O(4) quantum rotors on the square lattice with diagonals

Each site of the infinite square lattice with diagonals (both diagonals of every square are bonds) has a unit vector n with 4 components, whose squared angular momentum L² has levels l(l + 2). A site has 4 side bonds and 4 diagonal bonds.
H = ½ Σ L_i² − ½ Σ_side n_i·n_j − ½ Σ_diagonal n_i·n_j.
Bound the ground-state energy per site, e.

Bounds are rounded outwards (lower ones down, upper ones up). Gaps come from the printed bounds.

Write the coupling as −2n·γn, where the matrix γ has 1/8 on side bonds and 1/8 on diagonal bonds. Then −1 ≤ γ ≤ 1, and dropping L² gives e ≥ −2. Next give each bond the share |γ_ij| of its ends' kinetic energy. Its ground state is rotation invariant, and there it is |γ_ij| times the pendulum L² − 4 cos θ, with cos θ = n_i·n_j, which is tridiagonal on the zonal harmonics C_l, since cos θ C_l = ((l + 2)C_(l+1) + l C_(l−1))/(2l + 2). Its off-diagonal entries are negative, so putting any positive numbers in place of the C_l bounds it by the least ratio of a row's value to its C_l. Successive ratios C_l/C_(l−1) = 0.275, 0.152, 0.111, 1, 1, … give at least −1.1. The shares add up to ½ per site, so e ≥ −0.550.

Completing a square gives L_i² ≥ div F_i − F_i² for any tangent field F_i. For a matrix B = b(γ), let F_i be the part of (Bn)_i tangent to the sphere, and s = n_i·(Bn)_i. Then L_i² ≥ 3(B_ii − s) + s² − (Bn)_i², and s² − 3s ≥ −9/4. What is left of H is a quadratic form in unit vectors, which its extreme eigenvalue bounds, so
e ≥ (3/2) tr b − 9/8 − ½ max(b² + 4γ),
with the trace taken per site and the maximum over −1 ≤ γ ≤ 1. Closed walks, with steps u = 1/8 and v = 1/8, give tr γ² = 4u² + 4v² = 1/8, tr γ³ = 24u²v = 3/64, tr γ⁴ = 36u⁴ + 144u²v² + 36v⁴ = 27/512, tr γ⁵ = 480u⁴v + 720u²v³ = 75/2048 and tr γ⁶ = 400u⁶ + 4440u⁴v² + 3600u²v⁴ + 400v⁶ ≈ 0.0337, while tr γ = 0.
b = 2 − γ has tr b = 2 and b² + 4γ = 4 + γ² ≤ 5, so e ≥ −0.625.
b = 2.04 − 1.06γ − 0.55γ² has tr b = 1.97125 and b² + 4γ = 4.1616 − 0.3248γ − 1.1204γ² + 1.166γ³ + 0.3025γ⁴ ≤ 4.185, so e ≥ −0.261.
b = 2.03 − γ − 0.43γ² − 0.25γ³ has tr b ≈ 1.96453 and b² + 4γ = 4.1209 − 0.06γ − 0.7458γ² − 0.155γ³ + 0.6849γ⁴ + 0.215γ⁵ + 0.0625γ⁶ ≤ 4.123, so e ≥ −0.240.
The spherical model's b = √(4 − 4γ) has tr b ≥ 1.9506 by Gauss quadrature, so e ≥ −0.200, which is the spin-wave energy less 9/8.

From above, independent rotors with |ψ|² = exp(κ cos θ) have ⟨cos θ⟩ = m(κ) = I₂(κ)/I₁(κ) and energy (3/8)κm − 2m². At κ = 2, m = 0.4331 and e ≤ −0.050. The bound from a Jastrow state, |ψ|² = exp(−0.55 × potential energy), is only −0.068. Let |ψ|² be the distribution of the directions of Gaussian vectors, each component with covariance R = (4 + 0.17 − 4γ)^(−1/2). Their correlation ρ ≥ 0.13156 and 0.11782 across bonds gives ⟨n_i·n_j⟩ = (9π/32)ρ ₂F₁(½, ½; 3; ρ²) ≥ 0.11641 and 0.10422. The kinetic energy is ⅛ of the Fisher information under rotations, which forgetting the lengths can't raise. So it is at most (3/2)(R_ii (R⁻¹)_ii − 1) ≤ 0.13154, and e ≤ 0.13154 − 0.11641 − 0.10422 ≤ −0.089.

The table collects the lower bounds, by the degree of b. Gaps to −0.089 are relative to the best trial state's |e|, 0.089.
method | e ≥ | gap | seconds
single bonds | −0.550 | 518% | –
degree 1 | −0.625 | 602% | 0.005
degree 2 | −0.261 | 193% | 0.009
degree 3 | −0.240 | 170% | 0.009
degree 5 | −0.212 | 138% | 0.02
degree 8 | −0.203 | 128% | 0.07
square root | −0.200 | 125% | 0.1
So −0.200 ≤ e ≤ −0.089. Second-order perturbation theory gives −(2 × 1/4 + 2 × 1/4)/12 ≈ −0.083, above a trial state. Spin waves give −2 + 3/2 × 1.951 ≈ 0.93, above a trial state.

With the coupling scaled, and the better lower bound's gap relative to the size of the upper bound:
factor | e ≥ (bonds) | e ≥ (square root) | e ≤ | state | gap
1/8 | −0.01038 | −0.00182 | −0.00129 | Jastrow | 41%
1/4 | −0.04104 | −0.00763 | −0.00511 | Jastrow | 49%
1/2 | −0.1572 | −0.0344 | −0.0195 | Jastrow | 76%
2 | −1.668 | −0.988 | −0.748 | product | 32%
4 | −4.43 | −3.28 | −2.96 | product | 11%
16 | −24.19 | −21.43 | −20.95 | product | 2.3%